Ground state of a quantum graph with four independent loops and four Dirichlet ends

The wires are AB, AJ, BC, BD, CI, DE, DG, EF, EI, FI, GH, GJ, HJ, AO, CO, FO, HO of length 1. On each, the Hamiltonian is −d²/dx². At an end marked O, ψ = 0. At the vertices A to J, ψ is continuous and its outgoing slopes add up to zero. Bound the lowest level λ₁.

Bounds are rounded outwards (lower ones down, upper ones up), and the tabulated energies are rounded up. Gaps come from the printed bounds.

The total length is 17, and every point has two routes to O that share no wire, so rearrangement onto an interval gives λ₁ ≥ π²/289 ≥ 0.0341.

The torsion function w solves −w″ = 1. Its vertex values, named after the vertices, obey Σ(own − neighbour's)/ℓ = Σℓ/2, summed over a vertex's wires, of lengths ℓ:

6A − 2B − 2J = 3
−2A + 6B − 2C − 2D = 3
−2B + 6C − 2I = 3
−2B + 6D − 2E − 2G = 3
−2D + 6E − 2F − 2I = 3
−2E + 6F − 2I = 3
−2D + 6G − 2H − 2J = 3
−2G + 6H − 2J = 3
−2C − 2E − 2F + 6I = 3
−2A − 2G − 2H + 6J = 3

So (A, B, C, D, E, F, G, H, I, J) = (140, 183, 140, 212, 198, 145, 198, 145, 180, 180)/38.

wire | ℓ | w, with x from the first end | maximum | ∫w | ∫w²
AB | 1 | 70/19 + 31x/19 − x²/2 | 183/38 at B | 13/3 | 18.89
AJ | 1 | 70/19 + 59x/38 − x²/2 | 90/19 at J | 4.2939 | 18.53
BC | 1 | 183/38 − 12x/19 − x²/2 | 183/38 at B | 13/3 | 18.89
BD | 1 | 183/38 + 24x/19 − x²/2 | 106/19 at D | 5.2807 | 27.94
CI | 1 | 70/19 + 59x/38 − x²/2 | 90/19 at I | 4.2939 | 18.53
DE | 1 | 106/19 + 5x/38 − x²/2 | 5.588 at x = 5/38 | 5.4781 | 30.02
DG | 1 | 106/19 + 5x/38 − x²/2 | 5.588 at x = 5/38 | 5.4781 | 30.02
EF | 1 | 99/19 − 17x/19 − x²/2 | 99/19 at E | 4.5965 | 21.29
EI | 1 | 99/19 + x/38 − x²/2 | 5.211 at x = 1/38 | 5.0570 | 25.59
FI | 1 | 145/38 + 27x/19 − x²/2 | 90/19 at I | 4.3596 | 19.08
GH | 1 | 99/19 − 17x/19 − x²/2 | 99/19 at G | 4.5965 | 21.29
GJ | 1 | 99/19 + x/38 − x²/2 | 5.211 at x = 1/38 | 5.0570 | 25.59
HJ | 1 | 145/38 + 27x/19 − x²/2 | 90/19 at J | 4.3596 | 19.08
AO | 1 | 70/19 − 121x/38 − x²/2 | 70/19 at A | 1.9254 | 4.84
CO | 1 | 70/19 − 121x/38 − x²/2 | 70/19 at C | 1.9254 | 4.84
FO | 1 | 145/38 − 63x/19 − x²/2 | 145/38 at F | 1.9912 | 5.18
HO | 1 | 145/38 − 63x/19 − x²/2 | 145/38 at H | 1.9912 | 5.18

For a positive function, the least value of −w″/w is a lower bound (Barta), so λ₁ ≥ 1/max w ≥ 0.1789. As a trial state, w gives λ₁ ≤ ∫w/∫w² ≈ 69.351/314.78, at most 0.2204.

Grounding one more vertex (ψ = 0 there) gives a lowest level of at most λ₂. The new torsion function peaks at 4.182 for A, 3.195 for B, 4.182 for C, 2.455 for D, 3.593 for E, 4.301 for F, 3.593 for G, 4.301 for H, 4.041 for I and 4.041 for J. With D grounded it has A = 21/11, B = 39/22, C = 21/11, E = 87/44, F = 87/44, G = 87/44, H = 87/44, I = 27/11, J = 27/11 and peaks on EI, on FI, on GJ and on HJ, so Barta gives λ₂ ≥ 0.407.

The energy of w is 69.351/314.78 ≈ 0.2203, and its variance is 17/314.78 − 0.2203² ≈ 0.00547. Temple's bound is 0.2203 − 0.00547/(0.407 − 0.2203), so λ₁ ≥ 0.1910, above Barta's 0.1789. Each further step solves −v″ = w and replaces w by v. The table gives its energy and variance, and Temple's bound both with λ₂ ≥ 0.407 and with λ₂ ≥ 0.58, which an exact count of levels proves.

step | upper | variance | lower, with 0.407 | with 0.58 | smaller gap/upper | time so far
1 | 0.2204 | 0.00547 | 0.1910 | 0.2051 | 6.9% | <1 ms
2 | 0.219236 | 1.92×10⁻⁵ | 0.219133 | 0.219182 | 0.025% | 3 ms
3 | 0.219224614 | 2.77×10⁻⁷ | 0.21922313 | 0.21922384 | 0.00035% | 5 ms
4 | 0.2192244255 | 4.9×10⁻⁹ | 0.219224399 | 0.219224411 | 6.6×10⁻⁶% | 7 ms